Smearing bounds for a quantum plasma of four species

Point charges Z fill space on a rigid background of charge density −3/(4πr_s³), with Coulomb forces, in Hartree units. We bound the ground-state energy per particle, ε, at r_s = 0.03, 0.1, 1.5 and 8.

Species | Fixed share | Z | Mass | Statistics
A | 0.4 | 1 | 1 | Fermi, two flavours
B | 0.4 | 2 | 2 | Bose
C | 0.1 | 4 | 4 | Fermi, one flavour
D | 0.1 | 5 | 8 | Bose

Bounds are rounded outwards (lower ones down, upper ones up) unless marked ≈, and each species' trial energy is rounded up. Gaps come from the printed numbers.

Following Lieb and Narnhofer, smear each charge over a radius R, with a share Q(y) of it within yR. By Newton's theorem that lowers the repulsion, and with the self-energies Z²α/R added the electrostatic energy is positive. Here α = (1 + ∫₀¹Q²/y² dy)/2. The background costs ZβR²/(2r_s³) more, with β = ∫₀¹y² dQ. The best R = r_s∛(Zα/β) bounds the potential energy by −cZ^(5/3)/r_s, where c = (3/2)∛(α²β).

(a) The density ∝ (1 + 4y)(1 − y) has Q = (20/17)y³ + (45/17)y⁴ − (48/17)y⁵, so Q²/y² = (400/289)y⁴ + (1800/289)y⁵ + (105/289)y⁶ − (4320/289)y⁷ + (2304/289)y⁸. Then 2α = 1 + 80/289 + 300/289 + 15/289 − 540/289 + 256/289 = 400/289, and β = 12/17 + 30/17 − 240/119 = 54/119. So ∛(α/β) = 1.151 and c ≤ 0.9019.

(b) The density ∝ y(1 + 4y)(1 − y⁵) has Q = (45/97)y⁴ + (144/97)y⁵ − (20/97)y⁹ − (72/97)y¹⁰, so Q²/y² = (2025/9409)y⁶ + (12960/9409)y⁷ + (20736/9409)y⁸ − (1800/9409)y¹¹ − (12240/9409)y¹² − (20736/9409)y¹³ + (400/9409)y¹⁶ + (2880/9409)y¹⁷ + (5184/9409)y¹⁸. Then 2α = 1 + 2025/65863 + 1620/9409 + 2304/9409 − 150/9409 − 12240/122317 − 10368/65863 + 400/159953 + 160/9409 + 5184/178771 = 338195150/276558737, and β = 30/97 + 720/679 − 180/1067 − 60/97 = 4350/7469. So ∛(α/β) = 1.016 and c ≤ 0.9025.

(c) The density ∝ (1 + 3y³)(1 − y)/y² has Q = (20/13)y − (10/13)y² + (15/13)y⁴ − (12/13)y⁵, so Q²/y² = 400/169 − (400/169)y + (100/169)y² + (600/169)y³ − (60/13)y⁴ + (240/169)y⁵ + (225/169)y⁶ − (360/169)y⁷ + (144/169)y⁸. Then 2α = 1 + 400/169 − 200/169 + 100/507 + 150/169 − 12/13 + 40/169 + 225/1183 − 45/169 + 16/169 = 9229/3549, and β = 20/39 − 5/13 + 10/13 − 60/91 = 5/21. So ∛(α/β) = 1.761 and c ≤ 1.1076.

The uniform ball has α = β = 3/5 and c = 9/10, the best of these. Here ⟨Z^(5/3)⟩ = 0.4 + 0.4 × 3.1748 + 0.1 × 10.079 + 0.1 × 14.620 = 4.1398, which one radius for all would raise to ∛(⟨Z²⟩²⟨Z⟩) = ∛(6.1² × 2.1) = 4.2752. Ideal Fermi seas bound the kinetic energy by (0.4 × 0.36579 + 0.1 × 0.057609)/r_s² ≈ 0.15208/r_s². From above, fermions take the best of a Fermi sea, a polarized one and a polarized determinant of Gaussians on a bcc lattice while bosons take a Bogoliubov state or a bcc crystal of Gaussians. The species are either mixed but independent, or apart in neutral domains, and the table has each one's energy per particle.

r_s | 0.03 | 0.1 | 1.5 | 8
ε ≥, uniform balls of one radius | 40.7 | −23.27 | −2.498 | −0.4786
ε ≥, (a) | 44.5 | −22.13 | −2.422 | −0.4644
ε ≥, (b) | 44.4 | −22.16 | −2.424 | −0.4647
ε ≥, (c) | 16.1 | −30.65 | −2.990 | −0.5708
ε ≥, uniform balls with R ∝ ∛Z | 44.7 | −22.06 | −2.417 | −0.4634
A mixed | 397.7 (sea) | 33.95 (sea) | −0.013 (sea) | −0.0356 (crystal)
B mixed | −20.0 (Bogoliubov) | −7.00 (Bogoliubov) | −0.870 (crystal) | −0.2166 (crystal)
C mixed | −47.5 (sea) | −31.33 (crystal) | −3.107 (crystal) | −0.6205 (crystal)
D mixed | −159.5 (crystal) | −62.83 (crystal) | −5.096 (crystal) | −0.9871 (crystal)
ε ≤, mixed | 130.4 | 1.37 | −1.173 | −0.2616
A apart | 1212.5 (sea) | 105.92 (sea) | 0.186 (sea) | −0.0457 (crystal)
B apart | −26.3 (Bogoliubov) | −9.34 (Bogoliubov) | −1.082 (crystal) | −0.2891 (crystal)
C apart | −0.5 (sea) | −43.26 (crystal) | −5.201 (crystal) | −1.0624 (crystal)
D apart | −210.7 (crystal) | −93.48 (crystal) | −8.086 (crystal) | −1.5842 (crystal)
ε ≤, apart | 453.4 | 24.96 | −1.687 | −0.3985
best gap/(0.9⟨Z^(5/3)⟩/r_s) | 69% | 63% | 29% | 14%

With each species in its own neutral domain, the kinetic bound becomes 0.45938/r_s², so ε ≥ 386.2 and 8.67 at r_s = 0.03 and 0.1. That exceeds the upper bound, so there they don't separate in that way.